Is the CCSD density matrix that of any state? Hydrogen sulfide (H₂S) with H1–S–H2 at 165°, (8e, 6o)

The model geometry is C2v, with these bond lengths in Å: each S–H 1.35. Angle: H1–S–H2 92°. From there the angle H1–S–H2 is set to 165°. H is the Coulomb Hamiltonian of 8 electrons in the 6 natural orbitals of a ¹A₁ CASSCF/cc-pVTZ solution, with 5 inner orbitals (3 a₁, 1 b₁, 1 b₂) kept full. This finite model is defined by its integrals in double precision, and its lower bounds say nothing about the continuum.

Orbitals (C2v labels; main atomic weights; outer means beyond the valence shells):
1 (b₁): S 3pπ
2 (a₁): mainly s; S 3s 74%, H 1s 20%
3 (a₁): S 3p
4 (b₂): σ(S–H); S 3p 55%, H 1s 43%
5 (a₁): σ*(S–H); H 1s 53%, S 3s 23%, non-valence 18%
6 (b₂): partly outer

The determinant Φ with occupations |222200⟩ lies at −398.5994 hartree. E is H's lowest singlet eigenvalue, in millihartree (mEh) from there, and −E will be called the correlation energy. Which positivity conditions do the CCSD moments break, and does that take the CCSD energy below E?

Energy bounds are rounded outwards (lower ones down, upper ones up), and the Hartree–Fock, MP2, CCSD and CCSD(T) energies towards E. The bounds' gaps, and the percentages that follow, come from the printed numbers.

⟨H⟩ is linear in the one- and two-electron density matrices (the moments), so its minimum under conditions that every state obeys is a lower bound, here certified in interval arithmetic. The minimizing moments are called the optimum. With annihilators a, occupations n = a†a and their total N, ⟨B†B⟩ ≥ 0 for any linear combination B of monomials aa (D), a†a† (Q) or a†a (G). For aaa (T1) or a†aa (T2), the three-electron terms cancel in ⟨B†B + BB†⟩ ≥ 0. The moments are spin-invariant, and obey the sum rules ⟨X(N − 8)⟩ = ⟨XS_z⟩ = 0 for X = 1 or a†a.

Full CI (37 ¹A₁ functions) gives a state Ψ with the leading weights |222200⟩ 0.963, |222020⟩ 0.010, |220220⟩ 0.0088, |221111⟩ 0.0072, |022220⟩ 0.0028, |220202⟩ 0.0018. Ψ proves E ≤ −41.034 and is numerically exact, so a lower bound's gap to that is its own slack. MP2, CCSD (iterated from the CISD amplitudes) and CCSD(T) are floating-point values for the same H, on the restricted Hartree–Fock solution that Φ relaxes to. Its HOMO–LUMO gap is 0.51 hartree. In mEh from Φ, it lies at −0.156, MP2 at −29.088, CCSD at −40.682 and CCSD(T) at −40.920.

The CCSD moments are symmetrized matrix elements between its left (Λ) and right states. They obey the sum rules and give its energy, but since the two states differ, squares need not be positive. Like the optima, they are uncertified. In this selection, n with no arrow counts both spins, and S is an orbital's spin.
rounded mean of | Ψ | CCSD | DQG+T1+T2 | DQG
n₁ | 1.994 | 1.994 | 1.994 | 1.994
n₂ | 1.994 | 1.994 | 1.994 | 1.991
n₃ | 1.969 | 1.969 | 1.969 | 1.968
n₄ | 1.969 | 1.970 | 1.969 | 1.967
n₅ | 0.055 | 0.053 | 0.055 | 0.058
n₆ | 0.019 | 0.019 | 0.019 | 0.022
a†₅↑a†₅↓a₄↓a₄↑ | −0.099 | −0.098 | −0.099 | −0.104
a†₅↑a†₅↓a₃↓a₃↑ | −0.092 | −0.093 | −0.092 | −0.086
a†₅↑a†₅↓a₁↓a₁↑ | −0.052 | −0.052 | −0.052 | −0.055
S₃·S₆ | −0.005 | −0.005 | −0.005 | −0.006

An eigenvalue is the least value of a condition's mean square over B with coefficients of norm 1. For the CCSD moments:
condition | eigenvalue | its operator B
D | −0.00001 | 0.99 a₆↓a₆↑ − 0.14 a₅↓a₅↑ + …
Q | −0.00002 | 0.71 a†₃↑a†₄↓ − 0.71 a†₃↓a†₄↑ + …
G | −0.00004 | 0.50 a†₃↑a₆↑ − 0.50 a†₃↓a₆↓ − 0.47 a†₄↑a₅↑ + 0.47 a†₄↓a₅↓ − 0.17 a†₂↑a₆↑ + …
T1 | −0.00002 | 0.91 a₆↓a₆↑a₂↑ − 0.28 a₆↓a₅↑a₄↑ + 0.22 a₆↑a₅↓a₄↑ − 0.16 a₆↓a₆↑a₃↑ − 0.10 a₅↓a₅↑a₂↑ + …
T2 | −0.00007 | 0.57 n₅↓a₅↑ − 0.31 a†₄↓a₆↑a₃↓ + 0.29 n₆↓a₅↑ + 0.26 n₆↑a₅↑ − 0.24 a†₃↓a₆↓a₄↑ + …

CCSD violates D, for example on orbitals 2 [mainly s], 3 [S 3p], 4 [σ(S–H)], 5 [σ*(S–H)] and 6 [partly outer]. Take B₁ = a₄↑a₂↑, B₂ = a₄↑a₃↑ and B₃ = a₆↑a₅↑.
rounded mean of | Ψ | CCSD
B₁†B₁ = n₂↑n₄↑ | 0.981790 | 0.982397
B₂†B₂ = n₃↑n₄↑ | 0.970398 | 0.970808
B₃†B₃ = n₅↑n₆↑ | 0.002044 | 0.001714
B₁†B₂ = n₄↑a†₂↑a₃↑ | −0.000695 | −0.000598
B₁†B₃ = a†₂↑a†₄↑a₆↑a₅↑ | 0.016569 | 0.016174
B₂†B₃ = a†₃↑a†₄↑a₆↑a₅↑ | −0.037960 | −0.037562
For B = 2B₁ − 5B₂ − 126B₃, the last column gives ⟨B†B⟩ = 4×0.982397 + 25×0.970808 + 15876×0.001714 + 20×0.000598 − 504×0.016174 − 1260×0.037562 = −0.056604, against 4.471178 in Ψ.

CCSD violates Q, for example on orbitals 3 [S 3p], 4 [σ(S–H)], 5 [σ*(S–H)] and 6 [partly outer]. Take B₁ = a†₅↑a†₆↑ and B₂ = a†₃↑a†₄↑.
rounded mean of | Ψ | CCSD
B₁†B₁ = (1−n₅↑)(1−n₆↑) = 1 − n₅↑ − n₆↑ + n₅↑n₆↑ | 0.965057 | 0.965548
B₂†B₂ = (1−n₃↑)(1−n₄↑) = 1 − n₃↑ − n₄↑ + n₃↑n₄↑ | 0.001657 | 0.001446
B₁†B₂ = a₆↑a₅↑a†₃↑a†₄↑ = a†₃↑a†₄↑a₆↑a₅↑ | −0.037960 | −0.037562
In the last column the cross term's size exceeds the Cauchy–Schwarz limit √(0.965548×0.001446) = 0.037366. For B = B₁ + 25B₂, ⟨B†B⟩ = 0.965548 + 625×0.001446 − 50×0.037562 = −0.008802, against 0.102682 in Ψ.

CCSD violates G, for example on orbitals 3 [S 3p], 4 [σ(S–H)], 5 [σ*(S–H)] and 6 [partly outer]. Take B₁ = a†₆↑a₄↓, B₂ = a†₅↑a₃↓ and B₃ = a†₄↑a₆↓.
rounded mean of | Ψ | CCSD
B₁†B₁ = n₄↓(1−n₆↑) = n₄↓ − n₄↓n₆↑ | 0.978241 | 0.978737
B₂†B₂ = n₃↓(1−n₅↑) = n₃↓ − n₃↓n₅↑ | 0.968729 | 0.969259
B₃†B₃ = (1−n₄↑)n₆↓ = n₆↓ − n₄↑n₆↓ | 0.003565 | 0.003335
B₁†B₂ = a†₄↓a₆↑a†₅↑a₃↓ = −a†₄↓a†₅↑a₆↑a₃↓ | −0.005844 | −0.005866
B₁†B₃ = a†₄↓a₆↑a†₄↑a₆↓ = −a†₄↑a†₄↓a₆↓a₆↑ | 0.035881 | 0.035856
B₂†B₃ = a†₃↓a₅↑a†₄↑a₆↓ = a†₃↓a†₄↑a₆↓a₅↑ | −0.045402 | −0.044624
For B = 3B₁ − 4B₂ − 84B₃, the last column gives ⟨B†B⟩ = 9×0.978737 + 16×0.969259 + 7056×0.003335 + 24×0.005866 − 504×0.035856 − 672×0.044624 = −0.069431, against 1.004561 in Ψ.

CCSD violates T1, for example on orbitals 2 [mainly s], 3 [S 3p], 4 [σ(S–H)], 5 [σ*(S–H)] and 6 [partly outer]. Take B₁ = a₄↑a₃↑a₂↑ and B₂ = a₆↑a₅↑a₂↑ (braces are anticommutators).
rounded mean of | Ψ | CCSD
{B₁†, B₁} = n₂↑n₃↑n₄↑ + (1−n₂↑)(1−n₃↑)(1−n₄↑) = 1 − n₂↑ − n₃↑ − n₄↑ + n₂↑n₃↑ + n₂↑n₄↑ + n₃↑n₄↑ | 0.967874 | 0.968321
{B₂†, B₂} = n₂↑n₅↑n₆↑ + (1−n₂↑)(1−n₅↑)(1−n₆↑) | 0.001681 | 0.001446
{B₁†, B₂} = [n₂↑ + (1−n₂↑)]a†₃↑a†₄↑a₆↑a₅↑ = a†₃↑a†₄↑a₆↑a₅↑ | −0.037960 | −0.037562
In the last column the cross term's size exceeds the Cauchy–Schwarz limit √(0.968321×0.001446) = 0.037419. For B = B₁ + 25B₂, ⟨B†B + BB†⟩ = 0.968321 + 625×0.001446 − 50×0.037562 = −0.006029, against 0.120499 in Ψ.

The lower bounds L are:
conditions | L | gap over −E | seconds
DQ | −101.658 | 148% | 0.04
DQG | −44.000 | 7.2% | 0.07
DQG+T1 | −42.220 | 2.9% | 0.06
DQG+T1+T2 | −41.057 | 0.056% | 0.3
Each comes with an identity ⟨H⟩ − L = a sum of squares, which holds for any moments that obey the sum rules. Split by condition, the certificates found give, in mEh:
certificate | moments | D | Q | G | T1 | T2 | rounding | ⟨H⟩ − L
DQ | Ψ | 9.484 | 51.138 | – | – | – | 0.002 | 60.624
DQ | CCSD | 9.376 | 51.600 | – | – | – | 0.000 | 60.976
DQG | Ψ | 0.084 | 1.054 | 1.827 | – | – | 0.001 | 2.966
DQG | CCSD | 0.093 | 1.134 | 2.090 | – | – | 0.001 | 3.318
DQG+T1 | Ψ | 0.011 | 0.256 | 0.528 | 0.391 | – | 0.000 | 1.186
DQG+T1 | CCSD | 0.013 | 0.326 | 0.756 | 0.443 | – | 0.000 | 1.538
DQG+T1+T2 | Ψ | 0.000 | 0.002 | 0.000 | 0.000 | 0.019 | 0.002 | 0.023
DQG+T1+T2 | CCSD | 0.000 | 0.013 | 0.000 | 0.000 | 0.362 | 0.000 | 0.375

CCSD is at least 0.352 mEh above E (about 0.86% of −E), although no state has its moments. CCSD(T) is at least 0.114 mEh above E (about 0.28% of −E). MP2 is at least 11.946 mEh above E (about 29% of −E).